Ground-state bootstrap of two coupled Kerr oscillators with two-photon driving

Bosonic modes a and b have, with no cut-off on the number of quanta,
  H = a†²a² − 3a†a + 2(a†² + a²) + b†²b² − 3b†b + 2(b†² + b²) − 0.25(a†²b + b†a²).
Bound its lowest eigenvalue E₀ on both sides.

Bounds, including derived ones, are rounded outwards (lower ones down, upper ones up). Widths and growth factors come from the printed numbers, and keep two significant digits.

Means are taken in a ground state, averaged over a → −a and complex conjugation, so they are real. The equations of motion are
  [a, H] = 2a†a² − 0.5a†b + 4a† − 3a
  [b, H] = 2b†b² − 0.25a² + 4b† − 3b
Stationarity, ⟨[O, H]⟩ = 0, gives
  O = b: 2⟨b†b²⟩ − 0.25⟨a²⟩ + ⟨b⟩ = 0
  O = a²: 4⟨a†a³⟩ − ⟨a†ab⟩ − 4⟨a²⟩ + 8⟨a†a⟩ − 0.5⟨b⟩ + 4 = 0
  O = b²: 4⟨b†b³⟩ − 0.5⟨a²b⟩ − 4⟨b²⟩ + 8⟨b†b⟩ + 4 = 0
  O = b†a²: 4⟨a†b†a³⟩ − 2⟨b†²a²b⟩ + 0.25⟨a†²a²⟩ − ⟨a†b†ab⟩ − 4⟨a²b⟩ − ⟨b†a²⟩ + 8⟨a†ab⟩ − 0.5⟨b†b⟩ + 4⟨b⟩ = 0
No operator lowers the ground energy, so ⟨O†[H, O]⟩ ≥ 0:
  O = a: −2⟨a†²a²⟩ + 0.5⟨b†a²⟩ − 4⟨a²⟩ + 3⟨a†a⟩ ≥ 0
  O = a†: 2⟨a†²a²⟩ − 0.5⟨b†a²⟩ + 4⟨a²⟩ + ⟨a†a⟩ − 3 ≥ 0
  O = b: −2⟨b†²b²⟩ + 0.25⟨b†a²⟩ − 4⟨b²⟩ + 3⟨b†b⟩ ≥ 0
  O = b†: 2⟨b†²b²⟩ − 0.25⟨b†a²⟩ + 4⟨b²⟩ + ⟨b†b⟩ − 3 ≥ 0
  O = a†a: ⟨b†a²⟩ − 8⟨a²⟩ ≥ 0
  O = a†b: 2⟨a†²b†a²b⟩ − 2⟨a†b†²ab²⟩ + 0.25⟨a†b†a³⟩ − 0.5⟨b†²a²b⟩ + 4⟨b†a²b⟩ − 4⟨a†ab²⟩ + 4⟨a†b†ab⟩ − 2⟨b†²b²⟩ + 0.25⟨b†a²⟩ − 4⟨b²⟩ ≥ 0

For a short certificate, H equals −27.3 + v†Gv, where the positive pivots of G's Gaussian elimination show that it is a sum of squares:
  v = (b², a², b†b, a†a, b†², b, b†, 1), G = [0.41895, 0, −0.162, 0, 0, 0.1214, 0.02063, 2.065; 0, 0.5845, 0, 0, 0, −0.25, 0, 2; −0.162, 0, 0.5229, 0, 0.162, −0.105644, −0.01395, −1.968; 0, 0, 0, 0.4155, 0, 0, 0, −1.70775; 0, 0, 0.162, 0, 0.05815, −0.02063, −0.001806, −0.4075; 0.1214, −0.25, −0.105644, 0, −0.02063, 0.16624, 0.0185, −0.1038; 0.02063, 0, −0.01395, 0, −0.001806, 0.0185, 0.01426, 0.121362; 2.065, 2, −1.968, −1.70775, −0.4075, −0.1038, 0.121362, 27.16944], pivots ≈ 0.42, 0.58, 0.46, 0.42, 0.0011, 0.017, 0.0048, 0.14
So E₀ ≥ −27.3.

By themselves, squares O†O with O above degree 2 add nothing, since their leading terms can't cancel. They count in the rows that impose both ⟨O†O⟩ ≥ 0 and ⟨O†[H, O]⟩ ≥ 0. The table has the least and greatest ⟨H⟩ that the constraints allow, for all O up to a degree, from exactly checked semidefinite duals. The width between them is relative to 0.511, the best upper bound's gain over the best coherent state, whose energy is about −24.977.

constraints | free moments | lower | upper | width | seconds
squares only | 21 | −26.030 | none | — | 0.02
both, degree 2 | 31 | −26.030 | −9.558 | 32 | 0.05
both, degree 3 | 69 | −25.722 | −22.716 | 5.9 | 0.3
both, degree 4 | 127 | −25.4909 | −25.429 | 0.12 | 3
both, degree 5 | 209 | −25.4880729 | −25.4813 | 0.013 | 29

A trial state with 30 oscillator states a mode gives E₀ ≤ −25.4880661. With constraints left out at degree 4, each bound's distance from the opposite end of the best interval, [−25.4880729, −25.4880661], grows by the factor in brackets:

restriction | lower | upper
O above degree 2 only annihilates | −25.827 (×120) | −23.266 (×38)
O above degree 2 has at most one creation operator | −25.563 (×26) | −25.028 (×7.8)
no O above degree 2 mixes modes | −25.502 (×4.9) | −25.241 (×4.2)
⟨O†[H, O]⟩ ≥ 0 only to degree 3, stationarity kept | −25.4914 (×1.2) | −25.419 (×1.2)
⟨O†O⟩ only to degree 3 | −25.593 (×37) | −25.215 (×4.6)

With ⟨H⟩ at most the trial state's energy, the constraints bound other means, beside uncertified values.

mean of | certified at degree 4 | an optimum with squares only
a†a | [3.7137, 3.7198] | 3.78
b†b | [3.6849, 3.6897] | 3.73
a†²a² | [12.773, 12.809] | 12.63
a†² + a² | [−6.883, −6.871] | −6.77
a†b†ab | [13.658, 13.688] | 14.10

The best coherent state, rounded to a = 0.2 + 1.9i and b = −0.1 + 1.9i, gives E₀ ≤ −24.963. The ratio ⟨a†²a²⟩/⟨a†a⟩² is in [0.9231, 0.9288], so the number distribution is narrower than Poisson's.